N-representability conditions beyond T1 and T2: 4 electrons in 5 orbitals of dicarbon monoxide with its C2–O bond stretched to 2.80 Å

Dicarbon monoxide (C₂O, SMILES [C]=C=O, with its heavy atoms numbered from the left), with its C2–O bond stretched from 1.16 to 2.80 Å. It lies along z. Bond lengths in Å: C1–C2 1.32. We keep 4 electrons in 5 localized ROHF/6-31G* orbitals of the triplet, and freeze the other 16. Filled in the mean field: 1 = sp(C2). Half filled: 2 = πx(C1–C2), 3 = πy(C1–C2). Empty: 4 = πx*(C1–C2), 5 = πy*(C1–C2).

H = Σ h_pq E_pq + ½ Σ (pq|rs)(E_pq E_rs − δ_qr E_ps), where E_pq = a_p†a_q + b_p†b_q, and a and b annihilate up and down electrons. Our bounds are for this finite model, defined by these rounded integrals, with h_pq = h_qp, (pq|rs) = (qp|rs) = (rs|pq) and all others zero. All energies are in millihartree.
h11 = −1971, h22 = −1706, h33 = −1706, h44 = −1421, h55 = −1421, h24 = 231, h35 = 231
(11|11) = 641, (11|22) = 403, (11|33) = 403, (11|44) = 431, (11|55) = 431, (22|22) = 480, (22|33) = 441, (22|44) = 477, (22|55) = 442, (33|33) = 480, (33|44) = 442, (33|55) = 477, (44|44) = 502, (44|55) = 462, (55|55) = 502
(12|12) = 33, (13|13) = 33, (14|14) = 53, (15|15) = 53, (23|23) = 20, (24|24) = 139, (25|25) = 14, (34|34) = 14, (35|35) = 139, (45|45) = 20
(11|24) = −135, (11|35) = −135, (22|24) = −2, (22|35) = −2, (33|24) = −2, (33|35) = −2, (44|24) = 2, (44|35) = 2, (55|24) = 2, (55|35) = 2
(12|14) = −40, (13|15) = −40, (23|45) = 17, (24|35) = 111, (25|34) = 14

We want a narrow window on the energy E of the lowest triplet. What should we reach for if even the three-index conditions T1 and T2 aren't enough? The variational 2-RDM (two-electron reduced density matrix) lower bound, or bootstrap, is a semidefinite program. Its unknowns are the one- and two-body moments (expectation values), and it minimizes ⟨H⟩ under conditions that the true state meets. The moments that it finds, the minimizer, need not be those of any state. They can be taken real, and averaged over spin rotations and the changes of orbitals' signs that leave H unchanged. For an open shell, averaging over rotations makes the program smaller but the bound weaker. We start with the sum rules ⟨N⟩ = 4, ⟨E_pq N⟩ = 4⟨E_pq⟩ and ⟨S²⟩ = 2, and with ⟨O†O⟩ ≥ 0 for every O that removes two electrons (the P condition), adds two (Q) or moves one (G). Once we have added the three-index conditions, we set a target for the gap. At each step we try several further conditions, and keep the cheapest that meets the target, or else the cheapest that gains at least nine tenths as much as the best.

For orbital 1, say, n1 = E11, m1 = 2 − n1, q1 = n1 − 1, S1 is its spin, and z1, s1 and d1 project on zero, single and double occupation. A configuration lists the number of electrons in each orbital. The upper bound comes from a trial state, here the lowest triplet eigenvector, at −4771.861. Its main configurations, with their weights rounded down, are 21100 96.3%, 20011 1.9%, 02110 0.44%, 01201 0.44%, 01120 0.36%, 01102 0.36%. Numbers are computed in floating point unless they are called proved. Proved bounds are rounded outwards. Unproved energies and gains can be off by 1 in their last digit, as we round them so that they add up. Working uses the printed numbers, an expectation value given without working uses the unrounded moments, and a 0 may be a small number rounded.

P, Q and G give −4789.109, which leaves a gap of 17.248. We show a few of the moments, rounded, in units of 10⁻³. We mostly pick ones that differ a lot from the trial state's, or that a test below depends on.
moment | meaning | trial state | minimizer
d5 | πy*(C1–C2) doubly occupied | 4 | 20
m1 | holes in sp(C2) | 33 | 161
q2 | excess electrons in πx(C1–C2) | −16 | 31
q3 | excess electrons in πy(C1–C2) | −16 | 31
q3n5 | excess electrons in πy(C1–C2) times electrons in πy*(C1–C2) | −16 | −36
S3·S5 | spin correlation of πy(C1–C2) and πy*(C1–C2) | 0 | −11
E42E53 | electrons from πx(C1–C2) to πx*(C1–C2) and from πy(C1–C2) to πy*(C1–C2) | −137 | −232
Against the trial state, the minimizer changes the terms of H that move no electrons by +38.43. Among the others, it saves most on moving two electrons from πx(C1–C2) and πy(C1–C2) to πx*(C1–C2) and πy*(C1–C2) (−19.95), then an electron from πx(C1–C2) to πx*(C1–C2) (−9.68), then an electron from πy(C1–C2) to πy*(C1–C2) (−9.68).

Erdahl's T1 condition is ⟨O†O + OO†⟩ ≥ 0 for any sum O of products of three annihilators. The three-body terms cancel. T2 is like T1, but for products of a creator followed by two annihilators. The negative eigenvalues of the whole T1 matrix, over spin orbitals, add up to −300 in those units, with most weight on products of the orbitals 224 (11%), 335 (11%), 125 (9%) and 134 (9%). Those of T2 add up to −1006, led by 4†15 (8%), 5†14 (8%), 4†24 (5%) and 5†35 (5%).

To find the numbered tests, we scan thousands of simple inequalities at the minimizer, and pick a few that it breaks, favouring short ones with a large estimated gain.

(1) X = q3 + n5, the electrons in πy(C1–C2) and πy*(C1–C2) less 1, takes integer values, so X² ≥ X.
⟨X⟩ = ⟨q3 + n5⟩ = 31 + 50 = 81
⟨X²⟩ = ⟨1 + n5 − s3 + 2 d5 + 2 q3n5⟩ = 1000 + 50 − 957 + 2(20) + 2(−36) = 61
⟨½X(X − 1)⟩ = ½(61) − ½(81) = −10, which is impossible. The trial state gives 8.4.

(2) An odd number of electrons in πy(C1–C2) leaves a net spin. With Y = q3 and T = S3 + 2 S5, Y + 2Tz is odd, so its square is at least 1, and averaging over rotations gives 3Y² + 4T² ≥ 3.
⟨Y²⟩ = ⟨1 − s3⟩ = 1000 − 957 = 43
⟨T²⟩ = ⟨¾ s3 + 3 s5 + 4 S3·S5⟩ = ¾(957) + 3(10) + 4(−11) ≈ 704
⟨3Y² + 4T² − 3⟩ = 3(43) + 4(704) − 3000 = −55, which is impossible. The trial state gives 299.

T2′ extends T2 by letting each of its two squares add its own single annihilators, on any of the same orbitals, to O.
Adding all of T1, which costs 875, leaves 8.025. Adding all of T2′ as well, which costs 10455, leaves 0.252.

Step 1. Together they give −4772.113, which leaves a gap of 0.252. We set a target of 0.015. The unit is now 10⁻⁵.
moment | meaning | trial state | minimizer
z1 | sp(C2) empty | 1671 | 1738
S1·S2 | spin correlation of sp(C2) and πx(C1–C2) | 0 | 63
S1·S3 | spin correlation of sp(C2) and πy(C1–C2) | 0 | 63
E42 | an electron from πx(C1–C2) to πx*(C1–C2) | 339 | 334
E53 | an electron from πy(C1–C2) to πy*(C1–C2) | 339 | 334
Against the trial state, the minimizer changes the terms of H that move no electrons by +1.040. Among the others, it saves most on moving an electron from πx(C1–C2) to πx*(C1–C2) (−0.264), then an electron from πy(C1–C2) to πy*(C1–C2) (−0.264), then two electrons from sp(C2) to πx(C1–C2) and πx*(C1–C2) (−0.159).

(3) The spin of πy(C1–C2) can couple to sp(C2) only while that holds one electron, and S1·S3 is −¾ in a singlet and ¼ in a triplet. So S1·S3 ≤ ¼ s1.
⟨¼ s1 − S1·S3⟩ = ¼(169) − 63 = −20.75, which is impossible. The trial state gives 0.

(4) While sp(C2) holds one electron, the other orbitals have spin ½ or 3/2, to make 1 in all. Then S1·S = ½(S² + S1² − (S − S1)²) is 1 or −½. So S1·S ≤ s1.
⟨S1·S⟩ = ⟨¾ s1 + S1·S2 + S1·S3 + S1·S4 + S1·S5⟩ = ¾(169) + 63 + 63 + 2 + 2 ≈ 257
⟨s1 − S1·S⟩ = 169 − 257 = −88, which is impossible. The trial state gives 0.

We can ask that a few orbitals have a positive reduced density matrix, with only the electron numbers and spins that the other orbitals can complete. Its higher moments are new unknowns, shared with any other condition on those orbitals. Three-positivity is ⟨O†O⟩ ≥ 0 for every O with terms of degree one and three, with the three-body moments as new unknowns.
A condition's cost is its number of Lagrange multipliers: one for an equation or inequality, and r(r + 1)/2 for each spin block with r rows, which makes 1000 for P, Q and G. Its least eigenvalue is that of its matrix at the current minimizer, in the moments' units, with a row for each distinct product of operators. Its gain is the rise in the bound when we add it and solve again. A density matrix has a row for each allowed state. Higher moments are chosen to make the least eigenvalue as large as possible, even where kept conditions share them.
To search for good orbitals for a type and size of condition, we find its least eigenvalue on up to 20 sets, and try those where it is lowest. Other candidates may just take the orbitals of a numbered test.
condition | cost | least eigenvalue | gain
(3) alone | 1 | – | 0.006
(4) for every choice of orbitals | 5 | – | 0.026
density matrix of {1,3,5} | 76 | −5.4 | 0.016
density matrix of {1,2,3,4} | 361 | −4.8 | 0.044
density matrix of {1,2,3,5} | 361 | −4.8 | 0.044
density matrix of {2,3,4,5} | 361 | −5.0 | 0.195
density matrices of all triples | 760 | −5.4 | 0.044
three-positivity on {2,3,4,5} | 5732 | −15 | 0.108
We keep the density matrix of {2,3,4,5}, and the gap falls to 0.057.

Step 2.
moment | meaning | trial state | minimizer
m1 | holes in sp(C2) | 3341 | 3432
s2 | πx(C1–C2) singly occupied | 97509 | 97467
s3 | πy(C1–C2) singly occupied | 97509 | 97467
E42 | an electron from πx(C1–C2) to πx*(C1–C2) | 339 | 333
E53 | an electron from πy(C1–C2) to πy*(C1–C2) | 339 | 333

The Brillouin conditions are ⟨[H, E_pq]⟩ = 0, which holds in any eigenstate.
condition | cost | least eigenvalue | gain
Brillouin conditions | 10 | – | 0.000
density matrix of {1,3,5} | 76 | −0.55 | 0.005
density matrix of {1,2,3,4} | 361 | −0.39 | 0.033
density matrix of {1,2,3,5} | 361 | −0.39 | 0.033
density matrix of {1,2,4,5} | 361 | −0.32 | 0.027
three-positivity on {1,2,3,5} | 5732 | −2.3 | 0.012
three-positivity on {2,3,4,5} | 5732 | 0.05 | 0.000
The last addition has cut the gain of three-positivity on {2,3,4,5} from 0.108 to 0.000. We keep the density matrix of {1,2,3,4}, and the gap falls to 0.024.

We stop here, as the bound is within 0.03 of the exact energy.

These two additions cost 722, and fall short of the target. Leaving out each addition in turn would lose 0.184 and 0.033. With our additions but without T2′, the gap would be 0.192. For the member of the multiplet with Sz = S, which S₊ annihilates, instead of the average over rotations, P, Q, G, T1 and T2′ alone would leave 0.000.

For the member of the multiplet with Sz = S, which S₊ annihilates, instead of the average over rotations, P, Q and G alone would cost 2795 and leave an energy gap of 0.140.

For the conditions that we kept, the Lagrange multipliers write H as a constant plus terms with nonnegative expectation values (a sum-of-squares certificate, too long to print). Rounding them and the trial state, checking in exact arithmetic and rounding the result outwards proves −4771.886 ≤ E ≤ −4771.860.
Evaluating the certificate in the trial state shows where the remaining gap is, rounded so as to add up: 0.003 in P, 0.018 in Q and 0.003 in all of T2′. The other conditions have under 0.001 each.